The spinless Salpeter equation for two quarks of mass 5 GeV in the Cornell potential

In the continuum in three dimensions (ħ = c = 1, r in GeV⁻¹), H = 2√(p² + 25) + V(r), with V = −0.4/r + 0.2r. Bound the lowest level E for ℓ = 0, 1 and 3. Gaps are relative to the kinetic energy, without the rest mass.

Bounds are rounded outwards (lower ones down, upper ones up). Gaps and other percentages come from the printed numbers.

Two local substitutes for the root give lower bounds. One is Herbst's inequality, which in the sector ℓ is |p| ≥ C/r with C = 2Γ(ℓ/2 + 1)²/Γ(ℓ/2 + ½)². It's applied after √(p² + 25) ≥ s|p| + 5√(1 − s²) for any s in [0, 1]. The other uses that the square root is operator monotone: for any φ(r), 25 + p² ≥ M = 25 + φ′ + (2ℓ + 2)φ/r − φ², so H ≥ V + 2√M if M ≥ 0. From above, the root lies below each tangent (25 + p² + μ²)/(2μ), which gives a Schrödinger operator, and Ritz's method can take it exactly in momentum space. All bounds are proved in interval arithmetic. Brackets show the gap to the best bound on the other side.

For ℓ = 0, where the kinetic energy is about 0.417 (uncertified):
- With C = 2/π and s = 0.34, V + 0.68C/r ≥ 0.1622, with its minimum at r ≈ 0.41, and the mass adds about 9.4043, so E ≥ 9.566 (108%).
- φ = 0.5/r gives M = 0.25/r² + 25 and E ≥ 9.210 (194%), tightest at r ≈ 0.22.
- φ = 0.14/r + 1.52r/(0.2 + r) gives M = 0.1204/r² + 25 + 4.1344/(0.2 + r) − 1.52r/(0.2 + r)² − 2.3104r²/(0.2 + r)² and E ≥ 9.978 (9.6%), tightest at r ≈ 0.91.
- φ = 0.05/r + 1.58r/(0.2 + r) + 0.81e^(−5r) gives M = 0.0475/r² + 25 + 4.582/(0.2 + r) − 1.58r/(0.2 + r)² − 2.4964r²/(0.2 + r)² + 1.539e^(−5r)/r − 4.05e^(−5r) − 2.5596r e^(−5r)/(0.2 + r) − 0.6561e^(−10r) and E ≥ 9.997 (5.0%), tightest at r ≈ 0.36 and 0.86.
- The best φ solves a Klein–Gordon problem: a validated node count shows 25 + p² ≥ max(10.014 − V, 0)²/4, so E ≥ 10.0140 (0.97%).
- The nonrelativistic tangent μ = 5 adds 10 to the level of p²/5 + V, at most 0.03897, so E ≤ 10.0390 (6.0%).
- The tangent μ = 5.19 adds about 10.00696 to the level of p²/5.19 + V, at most 0.02487, so E ≤ 10.0319 (4.3%).
- The radial function e^(−1.5r) has ⟨V⟩ = −2/5 ≈ −0.40000 and ⟨p²⟩ = 2.25, so Jensen's inequality would put its kinetic term below 10.44031. Its momentum density, ∝ p²/(p² + 2.25)⁴, gives about 10.42127, so E ≤ 10.0213 (1.8%).
- Polynomials of 4, 6 and 8 terms times e^(−3r) give E ≤ 10.018843, 10.018118 and 10.018046 (1.0 s).
So 10.0140 ≤ E ≤ 10.018046, a gap of 0.97%. The last Ritz step gained 1.8% of that.

For ℓ = 1, where the kinetic energy is about 0.320 (uncertified):
- With C = π/2 and s = 0.24, V + 0.48C/r ≥ 0.5321, with its minimum at r ≈ 1.3, and the mass adds about 9.7077, so E ≥ 10.239 (63%).
- φ = 1.5/r gives M = 2.25/r² + 25 and E ≥ 10.213 (71%), tightest at r ≈ 1.2.
- φ = 0.3/r + 0.857r e^(−0.2r) gives M = 0.81/r² + 25 + 3.7708e^(−0.2r) − 0.1714r e^(−0.2r) − 0.734449r²e^(−0.4r) and E ≥ 10.4322 (2.4%), tightest at r ≈ 0.92 and 2.3.
- φ = 0.1/r + 0.896r e^(−0.2r) + r e^(−2r) gives M = 0.29/r² + 25 + 4.3008e^(−0.2r) − 0.1792r e^(−0.2r) − 0.802816r²e^(−0.4r) + 4.8e^(−2r) − 2r e^(−2r) − 1.792r²e^(−2.2r) − r²e^(−4r) and E ≥ 10.4365 (1.0%), tightest at r ≈ 2.2.
- The best φ gives E ≥ 10.439721 (0.027%).
- The nonrelativistic tangent μ = 5 adds 10 to the level of p²/5 + V, at most 0.4476314, so E ≤ 10.447632 (2.5%).
- The tangent μ = 5.16 adds about 10.0049612 to the level of p²/5.16 + V, at most 0.4377702, so E ≤ 10.442732 (0.94%).
- The radial function r e^(−1.3r) has ⟨V⟩ = 81/650 ≈ 0.1246154 and ⟨p²⟩ = 1.69, so Jensen's inequality would put its kinetic term below 10.3324731. Its momentum density, ∝ p⁴/(p² + 1.69)⁶, gives about 10.3266617, so E ≤ 10.451278 (3.6%).
- Polynomials of 4, 6 and 8 terms times r e^(−2.5r) give E ≤ 10.43984774, 10.43980711 and 10.43980672 (1.1 s).
So 10.439721 ≤ E ≤ 10.43980672, a gap of 0.027%. The last Ritz step gained 0.45% of that.

For ℓ = 3, where the kinetic energy is about 0.388 (uncertified):
- With C = 9π/8 and s = 0.26, V + 0.52C/r ≥ 1.0725, with its minimum at r ≈ 2.7, and the mass adds about 9.6561, so E ≥ 10.728 (36%).
- φ = 4/r gives M = 12/r² + 25 and E ≥ 10.715 (40%), tightest at r ≈ 2.6.
- φ = 0.27/r + 0.5725r e^(−0.1r) gives M = 1.8171/r² + 25 + 4.84335e^(−0.1r) − 0.05725r e^(−0.1r) − 0.32775625r²e^(−0.2r) and E ≥ 10.8670 (0.50%), tightest at r ≈ 1.9 and 3.4.
- φ = 0.33/r + 0.27r e^(−0.1r) + 2.856r/(10 + r) gives M = 2.2011/r² + 25 + 2.2518e^(−0.1r) − 0.027r e^(−0.1r) − 0.0729r²e^(−0.2r) + 23.81904/(10 + r) − 1.54224r²e^(−0.1r)/(10 + r) − 2.856r/(10 + r)² − 8.156736r²/(10 + r)² and E ≥ 10.8677 (0.32%), tightest at r ≈ 2.2 and 3.9.
- The best φ gives E ≥ 10.868930 (0.0073%).
- The nonrelativistic tangent μ = 5 adds 10 to the level of p²/5 + V, at most 0.8782192, so E ≤ 10.878220 (2.4%).
- The tangent μ = 5.19 adds about 10.0069557 to the level of p²/5.19 + V, at most 0.8639678, so E ≤ 10.870924 (0.51%).
- The radial function r³ e^(−1.4r) has ⟨V⟩ = 88/175 ≈ 0.5028571 and ⟨p²⟩ = 1.96, so Jensen's inequality would put its kinetic term below 10.3846040. Its momentum density, ∝ p⁸/(p² + 1.96)¹⁰, gives about 10.3809515, so E ≤ 10.883809 (3.8%).
- Polynomials of 4, 6 and 8 terms times r³ e^(−2r) give E ≤ 10.8691915, 10.8689629 and 10.8689583 (1.5 s).
So 10.868930 ≤ E ≤ 10.8689583, a gap of 0.0073%. The last Ritz step gained 16% of that.

The step from ℓ = 0 to ℓ = 1 is therefore between 0.4216 and 0.4259 GeV.